Zero-point energy of ⁹Be³²S⁻ from local energies

The ²Σ⁺ state of ⁹Be³²S⁻, not rotating and with electron spin ignored, is modelled in cm⁻¹ on the whole line by

H = −5.395 d²/dx² + V, V = 34720y² + 400y³ + 1000y⁴, y = 1 − e⁻ˣ < 1.

Here x = 1.5(r − 1.833) for a bond length r in Å, and the reduced mass 7.0305 u gives the kinetic coefficient K = 5.395. V was fitted to CCSD(T)/def2-TZVPPD energies from 1.56 to 2.25 Å (rms error 2 cm⁻¹ about its unrounded minimum) and made to keep a single well outside that range; the rounded numbers define H.

Enclose the lowest eigenvalue E₀, and test the spectroscopic formulas for ⁹Be³²S⁻ against it. All claims are about this model, not about experiment.

Bounds, including any figure marked "at least", are rounded outwards (lower ones down, upper ones up). Slacks and percentages come from the printed numbers.

Expanding, V = 34720(x² − 0.9885x³ + 0.5949x⁴ + …). Perturbation theory then gives levels Y₀₀ + ωₑ(v + ½) − ωₑxₑ(v + ½)², with ωₑ = 2√(5.395·34720) = 865.596673, ωₑxₑ = 5.070032 and Dunham's constant Y₀₀ = 0.050344.

A Morse curve D(y − η)² has levels (2v + 1)√(KD)(1 − η) − K(v + ½)². With D = 34695 and η = −4.4×10⁻⁵, V minus that curve is about −6.717×10⁻⁵ − 3.053y + 25y² + 400y³ + 1000y⁴, which is at least −0.06 (lowest at y = 0.033). So

E₀ ≥ √(5.395·34695)·1.000044 − 5.395/4 − 0.06 ≥ 431.25.

For A = d/dx + W(y), H = K A†A + U with U = V − KW² + K(1 − y)dW/dy, so E₀ ≥ min U. A linear W repeats the Morse comparison. A term wy² in W would cancel the 400y³ at w ≈ 0.462, and keeps U bounded below for |w| < √(1000/5.395) = 13.6. Take

W = −0.49424 + 80.234y + 0.46y²,
U ≈ 431.5446 − 0.02318y − 12.79y² + 1.767y³ + 998.9y⁴.

U has minima 431.5046 at y = −0.080 and 431.5027 at y = 0.080, so E₀ ≥ 431.502. That removes 76% of the Morse bound's slack. It is still 0.079 under the best upper bound below, 431.580648. In an uncertified grid solution the discarded K⟨A†A⟩ accounts for 3.8×10⁻⁵ cm⁻¹, and the rest is the mean of U above the bound.

From above, take φ = exp(−79.81x − 80.3e⁻ˣ). Integrating by parts, 160.6⟨yⁿ⁺¹⟩ = (0.98 − n)⟨yⁿ⟩ + n⟨yⁿ⁻¹⟩, so ⟨y⟩ = 0.006102, ⟨y²⟩ = 0.00622589015, ⟨y³⟩ = 3.6450×10⁻⁵ and ⟨y⁴⟩ = 0.000115841. The kinetic energy is 5.395·79.81/2, and

E₀ ≤ ⟨H⟩ ≈ 215.287475 + 216.162906 + 0.014580 + 0.115841, at most 431.58081.

The local energy Hφ/φ ≈ 431.92 − 8.664y − 67.45y² + 400y³ + 1000y⁴ has variance σ² = 0.33437. Also V ≥ 34700y² − 2, which puts E₁ above 1283. Temple's inequality, E₀ ≥ ⟨H⟩ − σ²/(E₁ − ⟨H⟩), then lowers ⟨H⟩ by 0.33437/(1283 − 431.58081) ≈ 0.000393, to E₀ ≥ 431.58040.

Now multiply φ by a polynomial F(y). Any positive ψ gives Barta's bound E₀ ≥ min Hψ/ψ, which is the factorization with W = −ψ′/ψ; a linear program chooses F for it. Temple's bound uses the F of lowest energy (Ritz's). Each slack is the distance below 431.580648, relative to the anharmonic shift |E₀ − ωₑ/2| = 1.22.

degree ≤ | Barta | slack | Temple | slack | Ritz (upper) | time
0 | 424.3 | 597% | 431.58040 | 0.020% | 431.58081 | 100 ms
2 | 431.34 | 20% | 431.58051 | 0.011% | 431.580720 | 400 ms
4 | 431.47 | 9.1% | 431.580646 | 0.00016% | 431.580649 | 500 ms
6 | 431.5787 | 0.16% | 431.580647 | 8.2×10⁻⁵% | 431.580648 | 600 ms
8 | 431.580576 | 0.0059% | 431.580647 | 8.2×10⁻⁵% | 431.580648 | 1.4 s

Barta's certificate for degree ≤ 6 is F = 1 + 0.004425y + 0.03196y² − 0.12793y³ − 0.3868y⁴ − 0.298y⁵. Its local energy dips to 431.57878 at y = −0.154, 431.57875 at y = −0.009 and 431.57875 at y = 0.124, while φ has an rms width of 0.079 in y. Sturm's theorem shows that neither F nor (H − 431.5787)(Fφ)/φ has a root with y ≤ 1.

Barta's bound passes Temple's for φ alone at degree 8. For ⁹Be³²S⁻ the best enclosure is 431.580647 ≤ E₀ ≤ 431.580648 cm⁻¹. Hence ωₑ/2 = 432.80 is too high by at least 1.2, ωₑ/2 − ωₑxₑ/4 = 431.5308 is too low by at least 0.049 and ωₑ/2 − ωₑxₑ/4 + Y₀₀ = 431.581173 is too high by at least 0.00052.

Gaps and ratios use the printed bounds unless stated. Intermediate decimals and uncertified values are each rounded from full precision, but the tested formulas use the printed constants. The final lower bound is the table's at degree 6, and the worked certificates are lower rungs.